Mean-field theory and entanglement in the XY model in a field on two triangles that share a side

Each site has a spin ½ with Pauli matrices X, Y, Z, and a string is a product of these. Is the lowest energy of a product of single-site states also a lower bound on the lowest eigenvalue E₀?
  (a) H = −2X₁X₂ + 3X₁X₃ − 2X₂X₃ + 3X₂X₄ − 2X₃X₄ − Y₁Y₂ − Y₁Y₃ + Y₂Y₃ − Y₂Y₄ − Y₃Y₄ − 3Z₁ − 5Z₂ − 5Z₃ − 3Z₄
  (b) H = −4X₁X₂ − 2X₁X₃ − 4X₂X₃ − X₂X₄ − X₃X₄ − 2Y₁Y₂ − Y₁Y₃ − 3Y₂Y₃ − 3Y₂Y₄ − 2Y₃Y₄ − 3Z₁ − 4Z₂ − Z₃ − Z₄

Bounds are rounded outwards (lower ones down, upper ones up). Percentages come from the rounded numbers as printed.

(a) Such a product, with Bloch vectors (xᵢ, yᵢ, zᵢ), has the energy E = −2x₁x₂ + 3x₁x₃ − 2x₂x₃ + 3x₂x₄ − 2x₃x₄ − y₁y₂ − y₁y₃ + y₂y₃ − y₂y₄ − y₃y₄ − 3z₁ − 5z₂ − 5z₃ − 3z₄. Each vector has length at most 1, so with one Lagrange multiplier for each site,
  L = 4(x₁² + y₁² + z₁²) + 6(x₂² + y₂² + z₂²) + 6(x₃² + y₃² + z₃²) + 4(x₄² + y₄² + z₄²) ≤ 20,
and completing the squares gives
  2E + L + 77/6 = (1/4)(4z₁ − 3)² + (1/4)(4z₄ − 3)² + (1/6)(6z₂ − 5)² + (1/6)(6z₃ − 5)² + (1/4)(4x₁ − 2x₂ + 3x₃)² + (1/4)(3x₂ − 2x₃ + 4x₄)² + (1/44)(11x₂ + 4x₃)² + (105/44)x₃² + (1/4)(4y₁ − y₂ − y₃)² + (1/4)(−y₂ − y₃ + 4y₄)² + (1/22)(11y₂ + y₃)² + (60/11)y₃².
So every product of single-site states, and every mixture of them, has E ≥ −(20 + 77/6)/2 = −197/12 ≥ −16.4167.

Now allow entanglement, and take these blocks side by side (unnormalized, with Z = 1 on ↑):
  4|↑↑⟩ − |↓↓⟩ on sites 1 and 3, with ⟨X₁⟩ = ⟨Y₁⟩ = ⟨X₃⟩ = ⟨Y₃⟩ = 0, ⟨Z₁⟩ = ⟨Z₃⟩ = 15/17, ⟨X₁X₃⟩ = −8/17, ⟨Y₁Y₃⟩ = 8/17
  4|↑↑⟩ − |↓↓⟩ on sites 2 and 4, with ⟨X₂⟩ = ⟨Y₂⟩ = ⟨X₄⟩ = ⟨Y₄⟩ = 0, ⟨Z₂⟩ = ⟨Z₄⟩ = 15/17, ⟨X₂X₄⟩ = −8/17, ⟨Y₂Y₄⟩ = 8/17
A term's mean is the product of its parts' means in the blocks. This gives ⟨H⟩ = 3·(−8/17) + 3·(−8/17) − 8/17 − 8/17 − 3·(15/17) − 5·(15/17) − 5·(15/17) − 3·(15/17) = −304/17 ≤ −17.8823. That is 8.9% deeper than the bound on products. So mean-field theory gives no lower bound, and every ground state is entangled.

On any set of mutually anticommuting strings P, Σ⟨P⟩² ≤ 1, because the operator Σ⟨P⟩P has the mean Σ⟨P⟩² and squares to that same number. These inequalities can be added with weights. The weighted sets
  5 × {X₁X₃, Y₁Y₂, Z₁}
  1 × {X₂X₃, Y₁Y₂, Z₂}
  1 × {X₁X₂, Y₁Y₃, Z₁}
  4 × {X₂X₃, Y₁Y₃, Z₃}
  1 × {X₁X₂, Y₂Y₃, Z₂}
  4 × {X₂X₄, Y₂Y₃, Z₂}
  1 × {X₃X₄, Y₁Y₃, Z₃}
  2 × {X₃X₄, Y₂Y₃, Z₃}
  4 × {X₁X₂, Y₂Y₄, Z₂}
  2 × {X₃X₄, Y₂Y₄, Z₄}
  3 × {X₁X₃, Y₃Y₄, Z₃}
  4 × {X₂X₄, Y₃Y₄, Z₄}
add up to 6⟨X₁X₂⟩² + 8⟨X₁X₃⟩² + 5⟨X₂X₃⟩² + 8⟨X₂X₄⟩² + 5⟨X₃X₄⟩² + 6⟨Y₁Y₂⟩² + 6⟨Y₁Y₃⟩² + 7⟨Y₂Y₃⟩² + 6⟨Y₂Y₄⟩² + 7⟨Y₃Y₄⟩² + 6⟨Z₁⟩² + 10⟨Z₂⟩² + 10⟨Z₃⟩² + 6⟨Z₄⟩² ≤ 32. By Cauchy–Schwarz, with each squared coupling divided by its coefficient in that sum,
  ⟨H⟩² ≤ 32·(4/6 + 9/8 + 4/5 + 9/8 + 4/5 + 1/6 + 1/6 + 1/7 + 1/6 + 1/7 + 9/6 + 25/10 + 25/10 + 9/6) = 44696/105,
so all states have ⟨H⟩ ≥ −20.6320.

Hence −20.6320 ≤ E₀ ≤ −17.8823, a gap of 15% of the trial energy's depth below the spectrum's mean (at 0). Numerically (uncertified) E₀ ≈ −18.1660, so the lower bound has 90% of the slack.

(b) Here E = −4x₁x₂ − 2x₁x₃ − 4x₂x₃ − x₂x₄ − x₃x₄ − 2y₁y₂ − y₁y₃ − 3y₂y₃ − 3y₂y₄ − 2y₃y₄ − 3z₁ − 4z₂ − z₃ − z₄. With
  L = 6(x₁² + y₁² + z₁²) + 10(x₂² + y₂² + z₂²) + 7(x₃² + y₃² + z₃²) + 4(x₄² + y₄² + z₄²) ≤ 27,
we have
  2E + L + 489/140 = (3/2)(2z₁ − 1)² + (1/4)(4z₄ − 1)² + (2/5)(5z₂ − 2)² + (1/7)(7z₃ − 1)² + (2/3)(3x₁ − 2x₂ − x₃)² + (1/4)(−x₂ − x₃ + 4x₄)² + (1/876)(−67x₂ + 73x₃)² + (143/73)x₂² + (1/4)(−3y₂ − 2y₃ + 4y₄)² + (1/6)(6y₁ − 2y₂ − y₃)² + (1/210)(−29y₂ + 35y₃)² + (431/140)y₂².
So every product of single-site states has E ≥ −(27 + 489/140)/2 = −4269/280 ≥ −15.2465.

Now allow entanglement, and start from the state with Z₁ = X₂X₃ = Y₂Y₃ = Z₄ = 1. With c = cos θ and s = sin θ, U = exp(iθG/2) has U†PU = cP + i·sPG if P anticommutes with G. Apply U in turn for
  G = Y₁X₂, c₁ = 21/29, s₁ = −20/29
  G = X₁Y₂, c₂ = 15/17, s₂ = 8/17
  G = Z₂X₃Y₄, c₃ = 15/17, s₃ = −8/17
  G = Z₂Y₃X₄, c₄ = 12/13, s₄ = 5/13
Only products of the fixed strings have nonzero means in the starting state, so ⟨X₁X₂⟩ = −s₁c₂c₃c₄ − c₁s₂s₃s₄ = 60720/108953, ⟨X₁X₃⟩ = −s₁c₄ = 240/377, ⟨X₂X₃⟩ = c₂c₃ = 225/289, ⟨X₂X₄⟩ = c₁s₄ = 105/377, ⟨X₃X₄⟩ = s₁s₂s₃c₄ + c₁c₂c₃s₄ = 38985/108953, ⟨Y₁Y₂⟩ = c₁s₂c₃c₄ + s₁c₂s₃s₄ = 42240/108953, ⟨Y₁Y₃⟩ = s₂c₃ = 120/289, ⟨Y₂Y₃⟩ = c₁c₄ = 252/377, ⟨Y₂Y₄⟩ = −c₂s₃ = 120/289, ⟨Y₃Y₄⟩ = −c₁c₂s₃c₄ − s₁s₂c₃s₄ = 42240/108953, ⟨Z₁⟩ = c₁c₂ = 315/493, ⟨Z₂⟩ = −s₁s₂ = 160/493, ⟨Z₃⟩ = −s₃s₄ = 40/221, ⟨Z₄⟩ = c₃c₄ = 180/221. This gives ⟨H⟩ = −4·(60720/108953) − 2·(240/377) − 4·(225/289) − 105/377 − 38985/108953 − 2·(42240/108953) − 120/289 − 3·(252/377) − 3·(120/289) − 2·(42240/108953) − 3·(315/493) − 4·(160/493) − 40/221 − 180/221 ≤ −16.6803. That is 9.4% deeper than the bound on products, so the ground state is entangled.

The weighted sets
  4 × {X₁X₃, Y₁Y₂, Z₁}
  2 × {X₁X₂, Y₁Y₃, Z₁}
  5 × {X₁X₂, Y₂Y₃, Z₂}
  1 × {X₂X₄, Y₂Y₃, Z₂}
  4 × {X₂X₃, Y₂Y₄, Z₂}
  2 × {X₃X₄, Y₂Y₄, Z₄}
  3 × {X₂X₃, Y₃Y₄, Z₃}
  1 × {X₂X₄, Y₃Y₄, Z₄}
add up to 7⟨X₁X₂⟩² + 4⟨X₁X₃⟩² + 7⟨X₂X₃⟩² + 2⟨X₂X₄⟩² + 2⟨X₃X₄⟩² + 4⟨Y₁Y₂⟩² + 2⟨Y₁Y₃⟩² + 6⟨Y₂Y₃⟩² + 6⟨Y₂Y₄⟩² + 4⟨Y₃Y₄⟩² + 6⟨Z₁⟩² + 10⟨Z₂⟩² + 3⟨Z₃⟩² + 3⟨Z₄⟩² ≤ 22. By Cauchy–Schwarz,
  ⟨H⟩² ≤ 22·(16/7 + 4/4 + 16/7 + 1/2 + 1/2 + 4/4 + 1/2 + 9/6 + 9/6 + 4/4 + 9/6 + 16/10 + 1/3 + 1/3) = 36586/105,
so all states have ⟨H⟩ ≥ −18.6665.

Hence −18.6665 ≤ E₀ ≤ −16.6803, a gap of 12% of the trial energy's depth below the spectrum's mean (at 0). Numerically E₀ ≈ −16.9460, so the lower bound has 87% of the slack.